Contact forces on a line: energy bounds for AAABC with masses 2 : 1 : 1

Particles on a continuous line, at zero total momentum, have H = Σpᵢ²/2mᵢ − Σgᵢⱼ δ(xᵢ − xⱼ), with ħ = 1, masses m_A = 2, m_B = 1 and m_C = 1, and couplings g_AA = 0, g_AB = 4, g_AC = 3 and g_BC = 2. Like particles are bosons. Bound the bottom E of the spectrum of AAABC, and test its stability.

Bounds given as decimals are rounded outwards (lower ones down, upper ones up), and decimal values of ε down. Percentages come from the printed numbers.

Pairs. If the kinetic energy is shared out as Σaᵢⱼpᵢⱼ², with pᵢⱼ conjugate to xᵢ − xⱼ, each attractive pair contributes at least −g²/4a. With μ the reduced mass, the naive a = 1/(8μ) drops the pairs' overall motion, and Hall and Post's a = (mᵢ + mⱼ)/(2μΣm) does not. Their optimized version also mixes spectators' momenta into each pᵢⱼ (particles are numbered alphabetically). Percentages are gaps to the best upper bound, relative to its size.
The attractive pairs AB, AC and BC get a = (3/16, 3/16, 1/4) and E ≥ 3 × (−64/3) + 3 × (−12) − 4 = −104 (160%), or a = (9/32, 9/32, 1/4) and E ≥ 3 × (−128/9) + 3 × (−8) − 4 = −212/3 (77%). With p₁₄ = (p₁ − p₄)/2 − (1/13)(p₂ + p₃) + (1/52)p₅, p₁₅ = (p₁ − p₅)/2 − (1/178)(p₂ + p₃) + (7/89)p₄ and p₄₅ = (p₄ − p₅)/2 + (11/184)(p₁ + p₂ + p₃), the shares can be a = (0.4638, 0.3733, 0.2498), rounded down, and E ≥ −47.96 (20%).

Orderings. Cut space into the orderings of the particles, and split each contact's g into shares y and y′ for the two orderings that meet there. In one ordering, give the particles numbers u that step up by y from left to right. Completing the squares |∂ᵢΨ + 2mᵢuᵢΨ|², with Σmu shifted to 0, absorbs those shares and leaves the energy ε = −2[Σmu² − (Σmu)²/Σm], so E ≥ min ε. One choice is y = g/2. Another is Barta's, 2mᵢuᵢ = −∂ᵢ ln ψ for ψ = exp(−Σκᵢⱼ|xᵢ − xⱼ|) with κ = μg, and then ε is ψ's local energy. Mirror images are counted together.
Here κ = 0 (AA), 8/3 (AB), 2 (AC) and 1 (BC).
ordering | ε for y = g/2 | 2mu from ψ | its ε
AAABC | −79/4 | −14/3, −14/3, −14/3, 7, 7 | −196/3
AAACB | −13 | −14/3, −14/3, −14/3, 5, 9 | −208/3
AABAC | −1159/16 | −14/3, −14/3, 5/3, 2/3, 7 | −332/9
AABCA | −58 | −14/3, −14/3, 5/3, 3, 14/3 | −200/9
AACAB | −823/16 | −14/3, −14/3, 1, −2/3, 9 | −52
AACBA | −223/4 | −14/3, −14/3, 1, 11/3, 14/3 | −212/9
ABAAC | −935/16 | −14/3, −11/3, 2/3, 2/3, 7 | −332/9
ABACA | −1775/16 | −14/3, −11/3, 2/3, 3, 14/3 | −200/9
ACAAB | −655/16 | −14/3, −3, −2/3, −2/3, 9 | −152/3
BAAAC | −199/16 | −9, 2/3, 2/3, 2/3, 7 | −196/3
Halving is limited by ABACA, where u = (0, 2, 4, 11/2, 7) and E ≥ −2[657/4 − (59/2)²/8] = −1775/16 (178%). Barta's choice is limited by AAACB, and gives E ≥ −208/3 (74%).

Best shares. Maximizing min ε, with y + y′ ≥ g at each contact, is a convex problem, whose solution is rounded here. The last column compares its multipliers with the orderings' probabilities in the best one-term trial state, each rounded so that they add up to 1.
ordering | y | ε | probability
AAABC | 0, 0, 3.54, 0.35 | −41.53 | 0.101 / 0.082
AAACB | 0, 0, 2.77, 1.65 | −41.50 | 0.085 / 0.068
AABAC | 0, 1.87, 0.46, 2.36 | −41.23 | 0.109 / 0.111
AABCA | 0, 2.22, 0.77, 0.64 | −41.57 | 0.087 / 0.114
AACAB | 0, 1.49, 0.23, 3.26 | −41.33 | 0.097 / 0.086
AACBA | 0, 1.72, 1.23, 0.74 | −41.49 | 0.083 / 0.108
ABAAC | 0.32, 2.13, 0, 2.59 | −41.58 | 0.115 / 0.118
ABACA | 0.51, 1.78, 1.28, 0.41 | −41.30 | 0.095 / 0.122
ACAAB | 0.31, 1.51, 0, 3.49 | −41.49 | 0.106 / 0.097
BAAAC | 3.68, 0, 0, 2.69 | −41.32 | 0.122 / 0.094
So E ≥ −41.58, and with six decimals in y, E ≥ −41.43 (3.8%, 0.1 s).

Upper bounds. The state exp(−Σ c × gap between neighbours) is continuous if each rate c depends only on the two groups that the gap separates, and an ordering then has weight Π1/c, as does its mirror image.
Barta's ψ has c = 14/3 (A|AABC), 9 (B|AAAC), 7 (C|AAAB), 28/3 (AA|ABC), 25/3 (AB|AAC), 23/3 (AC|AAB) and 14 (BC|AAA), and the weighted mean of its ε gives E ≤ −37.26. Rates (6.2, 7.8, 6.4, 10, 9.4, 8.9, 12) give −39.54, and a sum of six such terms gives −39.93 (6.3 s).

Result. The same method bounds the fragments, whose energies are the break-up thresholds. For the whole cluster, −41.43 ≤ E ≤ −39.93. The thresholds obey E(AABC) ≥ −25.54, E(AAAB) ≥ −20.02, E(AAB) + E(AC) ≥ −15.23 and E(AAC) + E(AB) ≥ −12.21, and the rest are no lower than the last, so AAABC is stable by at least 14.